A Schur complement for the spin-1/2 XXZ model on a graph of six sites and six bonds

The bonds ⟨ij⟩ are 1–2, 2–3, 3–4, 3–5, 4–6, 5–6. H = Σ J [SᵢˣSⱼˣ + SᵢʸSⱼʸ + Δ SᵢᶻSⱼᶻ], in the sector whose total Sᶻ is N below its maximum. Enclose the lowest eigenvalue E₀ for
  (a) N = 3; J = 4; Δ = 1
  (b) N = 3; J = 8 on 3–4, 3–5 and 4 elsewhere; Δ = 2
  (c) N = 3; J = 4; Δ = −2

Bounds, including intermediate ones, are rounded outwards (lower ones down, upper ones up). Percentages come from the rounded numbers as printed.

(a) Turn sites 1, 3 and 6 by π about z, which reverses the sign of the transverse terms (Marshall). No off-diagonal element is positive, so by Perron–Frobenius some ground state is nonnegative and has every symmetry. Up to the site permutation (4 5), and flipping all spins, the amplitudes (with their weights) are ψ₁ on ↓↓↓↑↑↑ (2), ψ₂ on ↓↓↑↓↑↑ (4), ψ₃ on ↓↓↑↑↑↓ (2), ψ₄ on ↓↑↓↓↑↑ (4), ψ₅ on ↓↑↓↑↑↓ (2), ψ₆ on ↓↑↑↓↓↑ (2), ψ₇ on ↓↑↑↓↑↓ (4). The weight w counts the configurations that share an amplitude. H is symmetric for the squared norm Σ wψ², and ⟨H⟩ = Σ wψ(Hψ)/Σ wψ². On the amplitudes, H acts as
  (Hψ)₁ = 2ψ₁ − 4ψ₂
  (Hψ)₂ = −2ψ₁ − 2ψ₃ − 2ψ₄
  (Hψ)₃ = −4ψ₂ − 2ψ₅
  (Hψ)₄ = −2ψ₂ − 2ψ₄ − 2ψ₅ − 2ψ₆ − 2ψ₇
  (Hψ)₅ = −2ψ₃ − 4ψ₄ − 6ψ₅ − 2ψ₆ − 4ψ₇
  (Hψ)₆ = −4ψ₄ − 2ψ₅ − 4ψ₆ − 4ψ₇
  (Hψ)₇ = −2ψ₄ − 2ψ₅ − 2ψ₆

Single out ψ₅, which has the lowest diagonal entry. Call its index a, and write Hₐₖ for the coefficient of ψₖ in (Hψ)ₐ. The block Q of the other amplitudes has no positive off-diagonal element. So for any positive vector u, it exceeds the diagonal matrix of the ratios dₖ = (Qu)ₖ/uₖ by a sum of squares. Eliminating those amplitudes then proves H ≥ E, if E is below every dₖ and Σₖ HₐₖHₖₐ/(dₖ − E) ≤ Hₐₐ − E. With u = (1, 2, 3, 6, 9, 5) the ratios are −6, −10, −8/3, −22/3, −80/9, −6, and E = −11.45 passes:
  4/(−8/3 + 11.45) + 8/(−22/3 + 11.45) + 4/(−80/9 + 11.45) + 8/(−6 + 11.45) ≤ 5.4285 ≤ −6 + 11.45 = 5.45.

With u = (2, 5, 8, 17, 26, 14) the ratios are −8, −54/5, −5/2, −124/17, −114/13, −43/7, and E = −11.42 passes:
  4/(−5/2 + 11.42) + 8/(−124/17 + 11.42) + 4/(−114/13 + 11.42) + 8/(−43/7 + 11.42) ≤ 5.4124 ≤ −6 + 11.42 = 5.42.

For an upper bound, ψ = (1, 3, 5, 10, 21, 16, 8) has Hψ = (−10, −32, −54, −116, −240, −178, −94) and ⟨H⟩ = (−20 − 384 − 540 − 4640 − 10080 − 5696 − 3008)/(2 + 36 + 50 + 400 + 882 + 512 + 256) ≤ −11.3975. Second-order perturbation theory, Hₐₐ − Σₖ HₐₖHₖₐ/(Hₖₖ − Hₐₐ), gives −6 − 2/3 − 2 − 2 − 4/3 = −12, provably too low.

Hence −11.42 ≤ E₀ ≤ −11.3975, a gap of 0.42% of the trial energy's depth below the best unsymmetrized configuration (at −6). Numerically (uncertified) E₀ ≈ −11.4031, so the lower bound has 75% of the slack.

(b) Now
  (Hψ)₁ = −8ψ₂
  (Hψ)₂ = −4ψ₁ − 2ψ₃ − 2ψ₄
  (Hψ)₃ = −4ψ₂ + 4ψ₃ − 2ψ₅
  (Hψ)₄ = −2ψ₂ − 4ψ₄ − 2ψ₅ − 4ψ₆ − 2ψ₇
  (Hψ)₅ = −2ψ₃ − 4ψ₄ − 16ψ₅ − 2ψ₆ − 8ψ₇
  (Hψ)₆ = −8ψ₄ − 2ψ₅ − 12ψ₆ − 4ψ₇
  (Hψ)₇ = −2ψ₄ − 4ψ₅ − 2ψ₆

Single out ψ₅. With u = (1, 1, 1, 3, 6, 3) the ratios are −8, −12, 0, −44/3, −18, −6, and E = −20.96 passes:
  4/(0 + 20.96) + 8/(−44/3 + 20.96) + 4/(−18 + 20.96) + 32/(−6 + 20.96) ≤ 4.9525 ≤ −16 + 20.96 = 4.96.

With u = (1, 2, 3, 10, 20, 9) the ratios are −16, −15, 4/3, −71/5, −89/5, −20/3, and E = −20.91 passes:
  4/(4/3 + 20.91) + 8/(−71/5 + 20.91) + 4/(−89/5 + 20.91) + 32/(−20/3 + 20.91) ≤ 4.9050 ≤ −16 + 20.91 = 4.91.

For an upper bound, ψ = (0, 1, 2, 7, 22, 14, 6) has Hψ = (−8, −18, −40, −142, −460, −292, −130) and ⟨H⟩ = (−72 − 160 − 3976 − 20240 − 8176 − 3120)/(4 + 8 + 196 + 968 + 392 + 144) = −2234/107 ≤ −20.8785. Second-order perturbation theory gives −16 − 1/5 − 2/3 − 1 − 2 ≈ −19.867, provably too high.

Hence −20.91 ≤ E₀ ≤ −20.8785, a gap of 0.65% of the trial energy's depth below the best unsymmetrized configuration (at −16). Numerically E₀ ≈ −20.8876, so the lower bound has 71% of the slack.

(c) Now
  (Hψ)₁ = −4ψ₁ − 4ψ₂
  (Hψ)₂ = −2ψ₁ − 2ψ₃ − 2ψ₄
  (Hψ)₃ = −4ψ₂ − 2ψ₅
  (Hψ)₄ = −2ψ₂ + 4ψ₄ − 2ψ₅ − 2ψ₆ − 2ψ₇
  (Hψ)₅ = −2ψ₃ − 4ψ₄ + 12ψ₅ − 2ψ₆ − 4ψ₇
  (Hψ)₆ = −4ψ₄ − 2ψ₅ + 8ψ₆ − 4ψ₇
  (Hψ)₇ = −2ψ₄ − 2ψ₅ − 2ψ₆

Single out ψ₁. With u = (1, …, 1) the ratios are −4, −6, −4, 0, −2, −6, and E = −6.86 passes:
  8/(−4 + 6.86) ≤ 2.7973 ≤ −4 + 6.86 = 2.86.

With u = (6, 5, 3, 3, 3, 3) the ratios are −8/3, −6, −6, −4/3, −2, −6, and E = −6.24 passes:
  8/(−8/3 + 6.24) ≤ 2.2389 ≤ −4 + 6.24 = 2.24.

For an upper bound, ψ = (23, 12, 9, 4, 3, 2, 3) has Hψ = (−140, −72, −54, −24, −14, −18, −18) and ⟨H⟩ = (−6440 − 3456 − 972 − 384 − 84 − 72 − 216)/(1058 + 576 + 162 + 64 + 18 + 8 + 36) = −5812/961 ≤ −6.0478. Second-order perturbation theory gives −4 − 2 = −6, provably too high.

Hence −6.24 ≤ E₀ ≤ −6.0478, a gap of 9.4% of the trial energy's depth below the best unsymmetrized configuration (at −4). Numerically E₀ ≈ −6.0516, so the lower bound has 98% of the slack.